Ground state of 6 logarithmic charges on the half-line x > −1 beside 2 fixed charges

6 classical unit charges move on the half-line x > −1, with the pair energy −ln|x − x′|. Each also has the energy U(x) = x − 5 ln|x + 1| − 5 ln|x|, from a uniform field, a charge 5 fixed at −1 and a charge 5 fixed at 0. Find the lowest energy E₀, and how many charges lie on each side of 0.

Bounds, including the cost of any other n, are rounded outwards (lower ones down, upper ones up). Gaps come from the printed bounds.

With the order fixed, and the number n of charges left of 0, every term is convex, so the energy lies above its tangent plane and a stationary point is that sector's minimum. Following Stieltjes, let y = Π(x − x_i). The force on x_i from the other mobile charges is y″/(2y′), and must equal U′ = 1 − 5/(x + 1) − 5/x. So (x² + x)y″ + (−2x² + 18x + 10)y′ vanishes at all 6 zeros of y, and is a multiple of y. The leading power fixes the factor as −12x + λ, with λ still free.

Moving −12xy to the left leaves a tridiagonal eigenvalue problem for λ:
1 ↦ 12x
x ↦ 10x² + 18x + 10
x² ↦ 8x³ + 38x² + 22x
x³ ↦ 6x⁴ + 60x³ + 36x²
x⁴ ↦ 4x⁵ + 84x⁴ + 52x³
x⁵ ↦ 2x⁶ + 110x⁵ + 70x⁴
x⁶ ↦ 138x⁶ + 90x⁵
The leading minors of λ minus this matrix, by the three-term recursion, are
λ
λ² − 18λ − 120
λ³ − 56λ² + 344λ + 4560
λ⁴ − 116λ³ + 3416λ² − 10896λ − 239040
λ⁵ − 200λ⁴ + 12848λ³ − 280368λ² + 568896λ + 18656640
λ⁶ − 310λ⁵ + 34568λ⁴ − 1661168λ³ + 30452896λ² − 40871040λ − 1985299200
λ⁷ − 448λ⁶ + 77168λ⁵ − 6395552λ⁴ + 257381440λ³ − 4192904448λ² + 3552503040λ + 270613094400

The last has 7 real roots. Each gives a y with a different n, as isolating its zeros in interval arithmetic shows, so every sector is covered. Σx and E use the unrounded zeros.
λ | Σx | zeros | n | E, at least
−6.369 | 72.185 | 4.804, 7.144, 9.74, 12.764, 16.438, 21.295 | 0 | −100.790927
13.863 | 62.069 | −0.536, 5.981, 8.746, 11.848, 15.57, 20.46 | 1 | −85.9045
35.996 | 51.002 | −0.637, −0.42, 7.388, 10.694, 14.513, 19.465 | 2 | −66.0314
60.075 | 38.963 | −0.702, −0.526, −0.342, 9.108, 13.175, 18.25 | 3 | −41.1139
86.121 | 25.939 | −0.749, −0.599, −0.444, −0.285, 11.317, 16.7 | 4 | −10.9925
114.149 | 11.925 | −0.785, −0.655, −0.519, −0.381, −0.242, 14.507 | 5 | 24.5645
144.165 | −3.083 | −0.813, −0.698, −0.578, −0.454, −0.33, −0.208 | 6 | 65.8922
Each sector attains its E, so −100.790927 ≤ E₀ ≤ −100.790926, with n = 0. Any other n costs at least 14 more. For n = 0, y ≈ x⁶ − 72.18x⁵ + 2078x⁴ − 30449x³ + 239100x² − 951300x + 1493000.

Cluster bounds, for comparison. Averaging over all subsets of m charges, E is 30/(m(m − 1)) times the mean energy of a subset in the weaker field tU, with t = (m − 1)/5. The same equation gives a subset's minimum. The last column is the gap per pair, relative to the unit coupling.
m | t | best positions | minimum | factor | lower bound | gap
2 | 1/5 | 6.444, 17.616 | −7.26480 | 15 | −108.972 | 55%
3 | 2/5 | 5.653, 11.183, 19.255 | −20.98813 | 5 | −104.941 | 28%
4 | 3/5 | 5.244, 8.986, 13.696, 20.196 | −41.17257 | 5/2 | −102.932 | 14%
5 | 4/5 | 4.986, 7.849, 11.187, 15.302, 20.83 | −67.78132 | 3/2 | −101.672 | 5.9%